Frustrating spins 3/2 on a pentagonal bipyramid

All 7 sites have spin s = 3/2. H = Σ J Sᵢ·Sⱼ over 15 bonds:
J = 1 on 1–2, 2–3, 2–6, 2–7, 3–4, 4–5, 4–6, 4–7
J = x on 1–5, 1–6, 1–7, 3–6, 3–7, 5–6, 5–7
As x rises from 0, bound the first point x* at which the ground state's total spin changes.

Bounds are rounded outwards (lower ones down, upper ones up), and the intercepts and slopes of the states' lines are rounded up. Percentages come from the printed bounds.

Write H = A + xB. For x ≤ 0, Lieb–Mattis applies to the sublattices {1,3,5,6,7} and {2,4}, of spins 5×3/2 = 15/2 and 2×3/2 = 3, so S = 9/2. Let E be the lowest energy with S = 9/2, and F that of the other 10 sectors. Certified diagonalization (0.1 s) gives, at x = 0:
S | multiplets | energy ≥ | slope ⟨B⟩ ≤
1/2 | 210 | −15.590 | −2.058
3/2 | 364 | −17.132 | 0.534
5/2 | 426 | −18.476 | 4.354
7/2 | 400 | −19.714 | 9.303
9/2 | 315 | −20.877 | 15.379
11/2 | 210 | −16.522 | 15.351
13/2 | 119 | −11.353 | 15.327
15/2 | 56 | −5.342 | 15.337
The 3 sectors left out have energy ≥ 1.539.

Split B into solvable pieces, with S(…) summing spins:
  0.5 S(6,7)·S(1,3,5) ≥ −0.5×3×(9/2 + 1) = −8.25
  0.25 S(1,5,6)² ≥ 0.25×(1/2)×(3/2) = 0.1875; likewise S(1,5,7)²
  0.5 S₃·S(6,7) ≥ −0.5×(3/2)×(3 + 1) = −3
Pairs in several pieces get their full J: 2×0.5 = 1 on 1–5, 1–6, 3–6 (and pairs equivalent by symmetry). Subtract the squares' s(s+1) terms, 1.5×3.75 = 5.625. So B ≥ −8.25 + 2×0.1875 − 3 − 5.625 = −16.5. By Weyl, F ≥ −19.714 − 16.5x while E's state at x = 0 gives E ≤ −20.876 + 15.379x, so x* ≥ 1.162/31.879 ≥ 0.0364.

E and F are concave, so they lie above their chords and below their states' lines ⟨A⟩ + x⟨B⟩. The spin holds while one of E's lines is under F's chords, and has changed once one of F's lines is under E's chords. A coarse scan first finds the spin changed at x = 0.5, so start there.
x = 0.5: E ≥ −13.334 with line −20.576 + 14.485x, and F ≥ −16.937 (S = 3/2) with line −16.995 + 0.117x.
  −20.876 + 15.379x minus F's chord is −1.162 at 0 and 3.7505 at 0.5, so x* ≥ 0.5×1.162/4.9125 ≥ 0.118.
  S = 7/2's line from x = 0, −19.713 + 9.303x, minus E's chord is 1.164 at 0 and −1.7275 at 0.5, so x* ≤ 0.5×1.164/2.8915 ≤ 0.202.
x = 0.15: E ≥ −18.578 with line −20.866 + 15.263x, and F ≥ −18.327 (S = 7/2) with line −19.705 + 9.195x.
  [0, 0.15] is safe: at worst, at 0.15, −18.576 < −18.327.
  −20.866 + 15.263x minus F's chord is −0.24955 at 0.15 and 3.7025 at 0.5, so x* ≥ 0.15 + 0.35×0.24955/3.95205 ≥ 0.172.
  −19.705 + 9.195x minus E's chord is 0.25225 at 0.15 and −1.7735 at 0.5, so x* ≤ 0.15 + 0.35×0.25225/2.02575 ≤ 0.194.
x = 0.2: E ≥ −17.8155 with line −20.8575 + 15.2103x, and F ≥ −17.8676 (S = 7/2) with line −19.6974 + 9.1495x.
  −20.8575 + 15.2103x minus F's chord is −0.248955 at 0.15 and 0.05216 at 0.2, so x* ≥ 0.15 + 0.05×0.248955/0.301115 ≥ 0.1913.
  −19.6974 + 9.1495x minus E's chord is 0.253025 at 0.15 and −0.052 at 0.2, so x* ≤ 0.15 + 0.05×0.253025/0.305025 ≤ 0.1915.

So 0.1913 ≤ x* ≤ 0.1915. The width is 0.10% of the lower end, and Weyl's bound reached 19% of that end. To first order in x, S = 7/2 would cross at (−19.714 + 20.877)/(15.379 − 9.303) ≈ 0.191. Classical spins start to cant near 0.188. Further diagonalization finds a ground state with S = 7/2 at x = 0.192; S = 3/2 at x = 0.5; S = 1/2 at x = 1, 1.5, 2, 3, 5 and 10.